Gap of an XYZ ferromagnet at its factorizing field on the checkerboard lattice

Spins ½ sit on the checkerboard lattice (each site has 4 axial bonds and 2 diagonal bonds). H sums a term h over the bonds: P + 2Q on axial bonds and (1/2)P + Q on diagonal bonds, where P projects on 3|↑↑⟩ − 4|↓↓⟩ and Q on the singlet. Bound the least nonzero level Δ in the limit of large tori.

All bounds are rounded outwards (lower ones down, upper ones up). The percentage width comes from the printed bounds.

In Pauli matrices, h = 3/4 − (37/50)XX′ − (13/50)YY′ − (1/4)ZZ′ − (7/100)(Z + Z′) on axial bonds and h = 3/8 − (37/100)XX′ − (13/100)YY′ − (1/8)ZZ′ − (7/200)(Z + Z′) on diagonal bonds. The two uniform products of |↑⟩ ± (√3/2)|↓⟩ have zero energy, and overlap by 1/7 per site.

Upper bounds. Call one ground state's spin 0 and the orthogonal spin 1. Then h on axial bonds gives 01 the energy 37/25 and 11 the energy 1/25, with amplitude −13/25 for 01 ↔ 10 and −2√3/25 for 01 ↔ 11; h on diagonal bonds gives 01 the energy 37/50 and 11 the energy 1/50, with amplitude −13/50 for 01 ↔ 10 and −√3/25 for 01 ↔ 11. Waves of a few flips become orthogonal to both ground states on large tori. One flip spread evenly over all sites costs 4 × 24/25 + 2 × 12/25 = 24/5. The normalized uniform waves of one flip, two on axial bonds and two on diagonal bonds have the matrix [[24/5,−4√6/25,−2√3/25], [−4√6/25,284/25,−26√2/25], [−2√3/25,−26√2/25,667/50]], whose lowest level gives Δ ≤ 4.771. Bloch waves of all configurations within 1, 2 moves of one flip (8, 46 per cell, 0.05 s) give 4.771, 4.768, and 99.4% of the best one's weight is on single flips. Allowing up to 4 moves gains nothing in the first 4 digits.

Lower bounds come from H² ≥ γH. In H², products of disjoint bonds are ≥ 0, and adjacent ones obey {h,h′} ≥ −c(h + h′), with c set by the worse parity sector of three spins:
axial then axial, on ↓↑↑, ↑↓↑, ↑↑↓, ↓↓↓: h + h′ = [[34,−25,0,−12], [−25,50,−25,0], [0,−25,34,−12], [−12,0,−12,32]]/25, {h,h′} = [[450,−850,769,−492], [−850,1250,−850,600], [769,−850,450,−492], [−492,600,−492,512]]/625, c = 319/850
axial then diagonal, on ↓↑↑, ↑↓↑, ↑↑↓, ↓↓↓: h + h′ = [[59,−50,0,−12], [−50,75,−25,0], [0,−25,43,−24], [−12,0,−24,48]]/50, {h,h′} = [[450,−850,769,−492], [−850,1250,−850,600], [769,−850,450,−492], [−492,600,−492,512]]/1250, c = 0.2684 ≤ 0.269
diagonal then diagonal, on ↓↑↑, ↑↓↑, ↑↑↓, ↓↓↓: h + h′ = [[34,−25,0,−12], [−25,50,−25,0], [0,−25,34,−12], [−12,0,−12,32]]/50, {h,h′} = [[450,−850,769,−492], [−850,1250,−850,600], [769,−850,450,−492], [−492,600,−492,512]]/2500, c = 0.1876 ≤ 0.188
Also h ≤ h² ≤ 2h on axial bonds and (1/2)h ≤ h² ≤ h on diagonal bonds. So the weakest bonds, the axial ones, are left with γ = 1 − 4 × 0.269 − 6 × 319/850 ≈ −2.3, which proves nothing.

Knabe's argument squares the star of bonds at each site, which counts each adjacent pair once and each h² twice. The star of 6 has gap ≥ 0.712. Then the weakest bonds, the axial ones, are left with γ = 0.712 + 0.712 − 2 ≈ −0.58, which proves nothing.
The triangles of bonds have gap ≥ 1.403 (a root of 1250x² − 6075x + 6063). Square each instead, correct the count of h², and pay c for the adjacent pairs left over. Then the weakest bonds, the axial ones, are left with γ = 2 × 1.403 − 2 − 2 × 0.269 − 4 × 319/850 ≈ −1.2, which proves nothing.

A semidefinite program instead splits H² − γH, sharing out its nearby products and each P and Q among clusters so that every cluster's operator is ≥ 0:
clusters added | shapes so far | unknown weights | Δ ≥ | seconds
three connected sites | 5 | 14 | 1.31 | 0.05
a site with its neighbours and all their mutual bonds | 6 | 44 | 2.91 | 0.4
loops of 3, 4 and 8 sites | 8 | 58 | 4.28 | 1
all connected sets of 4 | 23 | 198 | 4.28 | 2
all connected sets of 5 | 78 | 1101 | 4.734 | 5
Without the products of disjoint bonds, the last row would give 2.54.

So 4.734 ≤ Δ ≤ 4.768, a width of 0.71% of the upper bound.